Sharing the kinetic energy among the terms of the potential 2r + r^(3/2)

In the continuum in three dimensions, H = −∇² + V(r) (ħ = 1, mass ½), with V(r) = 2r + r^(3/2). Bound the lowest level E for ℓ = 0, ℓ = 2 and ℓ = 4 by splitting H into two one-term problems. Errors, in brackets, are relative to the kinetic energy.

Bounds are rounded outwards (lower ones down, upper ones up), and the scaled levels ε are rounded down. Errors come from the printed numbers.

Give each term a share x of T = −∇². The lowest level of a sum is at least the sum of the lowest levels, which by scaling are 2^(2/3) x^(1/3) ε for 2r and x^(3/7) ε for r^(3/2). Each ε is the level for coefficients of unit size. It depends on λ, where the centrifugal term is (λ² − ¼)/r². Validated node counts bound ε from below. The best shares make ⟨T⟩ equal in the pieces' own ground states. Next, λ²/r² can have its own shares y, so that a piece's kinetic part is proportional to x(−d²/dr² − 1/(4r²)) + yλ²/r², and its own λ is λ√(y/x). The best y make the pieces agree on ⟨1/r²⟩ too. Moments are uncertified, as is a piece's slack, which is its energy in the true state minus its lowest level. Errors are measured from the middle of the true level's interval.

For ℓ = 0, λ = 0.5, and the true level has 4.965422 < E < 4.965423, ⟨T⟩ ≈ 1.84 and ⟨1/r²⟩ ≈ 2.60. With ε = 2.3381 and 2.70809, equal shares give 2.94582 + 2.01210, or E ≥ 4.9579 (0.41%), and ⟨T⟩ ≈ 1.96 and 1.72. Shares 0.552 and 0.448 give 3.04459 + 1.91960, or E ≥ 4.9641 (0.072%), with ⟨T⟩ ≈ 1.84 and 1.84, and ⟨1/r²⟩ ≈ 2.65 and 2.54. With both kinds of share:
term | x | y | own λ | ε | level | ⟨1/r²⟩ | share of slack
2r | 0.54 | 0.574 | 0.51550 | 2.35551 | 3.044875 | 2.60 | 47%
r^(3/2) | 0.46 | 0.426 | 0.48117 | 2.67785 | 1.919791 | 2.60 | 53%
This sums to E ≥ 4.96466 (0.041%), so y removes 42% of the error. The radial function exp(−½(r/b)²) has ⟨H⟩ ≈ 1.5/b² + 2.25676b + 1.27846b^(3/2). At b = 0.903 that is 1.83957 + 2.03785 + 1.09703, so E ≤ 4.9745 (0.49%). The radial function exp(−½(r/b)^1.8) has ⟨H⟩ ≈ 1.241215/b² + 2.471056b + 1.472553b^(3/2). At b = 0.822 that is 1.836976 + 2.031208 + 1.097435, so E ≤ 4.96562 (0.011%).

For ℓ = 2, λ = 2.5, and the true level has 9.5927357 < E < 9.5927358, ⟨T⟩ ≈ 3.60 and ⟨1/r²⟩ ≈ 0.423. With ε = 4.24818 and 5.70515, equal shares give 5.35237 + 4.23891, or E ≥ 9.5912 (0.043%), and ⟨T⟩ ≈ 3.57 and 3.63. Shares 0.493 and 0.507 give 5.32728 + 4.26424, or E ≥ 9.5915 (0.034%), with ⟨T⟩ ≈ 3.60 and 3.60, and ⟨1/r²⟩ ≈ 0.427 and 0.419. With both kinds of share:
term | x | y | own λ | ε | level | ⟨1/r²⟩
2r | 0.47 | 0.502 | 2.5837 | 4.31815 | 5.329466 | 0.423
r^(3/2) | 0.53 | 0.498 | 2.4234 | 5.59604 | 4.262980 | 0.423
This sums to E ≥ 9.59244 (0.0082%), so y removes 76% of the error. The radial function r² exp(−½(r/b)^1.8) has ⟨H⟩ ≈ 2.6757636/b² + 4.1212167b + 3.0478758b^(3/2). At b = 0.862 that is 3.6010837 + 3.5524888 + 2.4392604, so E ≤ 9.592833 (0.0027%).

For ℓ = 4, λ = 4.5, and the true level has 13.5909304 < E < 13.5909305, ⟨T⟩ ≈ 5.15 and ⟨1/r²⟩ ≈ 0.212. With ε = 5.79442 and 8.45069, equal shares give 7.3005 + 6.2788, or E ≥ 13.579 (0.23%), and ⟨T⟩ ≈ 4.87 and 5.38. Shares 0.46 and 0.54 give 7.10040 + 6.48939, or E ≥ 13.5897 (0.024%), with ⟨T⟩ ≈ 5.15 and 5.15, and ⟨1/r²⟩ ≈ 0.213 and 0.210. With both kinds of share:
term | x | y | own λ | ε | level | ⟨1/r²⟩
2r | 0.43 | 0.466 | 4.6846 | 5.92642 | 7.100712 | 0.211
r^(3/2) | 0.57 | 0.534 | 4.3556 | 8.25797 | 6.490053 | 0.212
This sums to E ≥ 13.59076 (0.0033%), so y removes 86% of the error. The radial function r⁴ exp(−½(r/b)^1.8) has ⟨H⟩ ≈ 4.0162874/b² + 5.3582856b + 4.4694843b^(3/2). At b = 0.883 that is 5.1511403 + 4.7313662 + 3.7085016, so E ≤ 13.591009 (0.0015%).